Anisotropic Rabi model with a Stark term and a Kerr term: second level of a sector

A doublet (σz = ±1, σ₊ = σ₋† = |↑⟩⟨↓|) couples to an untruncated oscillator a. In units of a's quantum,
H = a†a + 0.25σz + 0.25σz a†a + 0.05a†²a² + 0.4(aσ₊ + a†σ₋) + 0.6(a†σ₊ + aσ₋).
Enclose the second-lowest eigenvalue E among the states that H connects to |0,↑⟩ (no quanta).

Bounds are rounded outwards (lower ones down, upper ones up). Gaps come from the printed numbers.

aσ₋ annihilates |0,↑⟩, and a†σ₋ and a†σ₊ alternately generate |0,↑⟩, |1,↓⟩, |2,↑⟩, |3,↓⟩, |4,↑⟩, …. In this chain d(n) = ⟨n|H|n⟩ and β(n) = ⟨n−1|H|n⟩², counting sites from 0.
|2j,↑⟩: d(2j) = 2j + 0.25 + 0.25(2j) + 0.05(2j)(2j−1) = 0.2j² + 2.4j + 0.25, β(2j) = 0.36(2j).
|2j+1,↓⟩: d(2j+1) = (2j+1) − 0.25 − 0.25(2j+1) + 0.05(2j+1)(2j) = 0.2j² + 1.6j + 0.5, β(2j+1) = 0.16(2j+1).
Thus d = 0.25, 0.5, 2.85, 2.3, 5.85, 4.5, 9.25, 7.1, … and β = 0, 0.16, 0.72, 0.48, 1.44, 0.8, 2.16, 1.12, ….

For any weight q > 0, a link can lower the energy by at most qψ(n)² + (β/q)ψ(n−1)², by a completed square. So H ≥ diag R, with R(n) = d(n) − q(n) − β(n+1)/q(n+1) and q(0) = 0. For the tail, q(2j) = 1.2(2j) and q(2j+1) = 0.4(2j+1) give
R(2j) = 0.2j² + 2.4j + 0.25 − 1.2(2j) − 0.4 = 0.2j² − 0.15,
R(2j+1) = 0.2j² + 1.6j + 0.5 − 0.4(2j+1) − 0.3 = 0.2j² + 0.8j − 0.2.
Beyond site 5, R(n) ≥ R(6) = 1.65 ≥ x = 0.591, so there the pivots of H − x, eliminated inwards by p(n) = d(n) − x − β(n+1)/p(n+1), are at least q(n). From q(6) = 7.2, rounding down:
p(5): 3.909 − 2.16/7.2 → 3.609
p(4): 5.259 − 0.8/3.609 → 5.037
p(3): 1.709 − 1.44/5.037 → 1.423
p(2): 2.259 − 0.48/1.423 → 1.921
p(1): −0.091 − 0.72/1.921 → −0.466
p(0): −0.341 + 0.16/0.466 → 0.002
With one negative pivot, Sylvester's law of inertia allows at most one level below x, so E ≥ 0.591.

Cutting the chain after site 5 can only raise each level (Ritz). At x = 0.593, rounding up:
p(5): 3.907 → 3.907
p(4): 5.257 − 0.8/3.907 → 5.053
p(3): 1.707 − 1.44/5.053 → 1.423
p(2): 2.257 − 0.48/1.423 → 1.92
p(1): −0.093 − 0.72/1.92 → −0.468
p(0): −0.343 + 0.16/0.468 → −0.001
Two are negative, so E < 0.593.

Likewise, with more digits and enough sites to converge, for levels 1 to 3:
level | uncoupled | lower | upper
1 | 0.25 | −0.1543 | −0.1542
2 | 0.5 | 0.5923 | 0.5924
3 | 2.3 | 1.6695 | 1.6696
Levels 1 and 2 stay at least 0.746 apart.

Levels 1 to 3 have the mean spacing D ≈ 0.912. Each row is a separate certificate, whose pivots keep more digits than the worked ones.
last site kept | lower (pivots) | upper (chain cut there) | gap/D | time
1 | 0.05 (tail) | 0.80 | 0.82 | 3 ms
2 | 0.587 | 0.616 | 0.032 | 4 ms
3 | 0.5921 | 0.5966 | 0.0049 | 4 ms
4 | 0.59216 | 0.59257 | 4.5e-4 | 4 ms
6 | 0.59235741 | 0.59235815 | 8.1e-7 | 7 ms
7 | 0.592357822 | 0.592357838 | 1.8e-8 | 4 ms
(tail): set by the least R further out.

The uncertified eigenvector's largest weights are 52.3% on |0,↑⟩, 38.3% on |1,↓⟩ and 7.5% on |2,↑⟩, with ⟨a†a⟩ ≈ 0.591 and ⟨σz⟩ ≈ 0.198.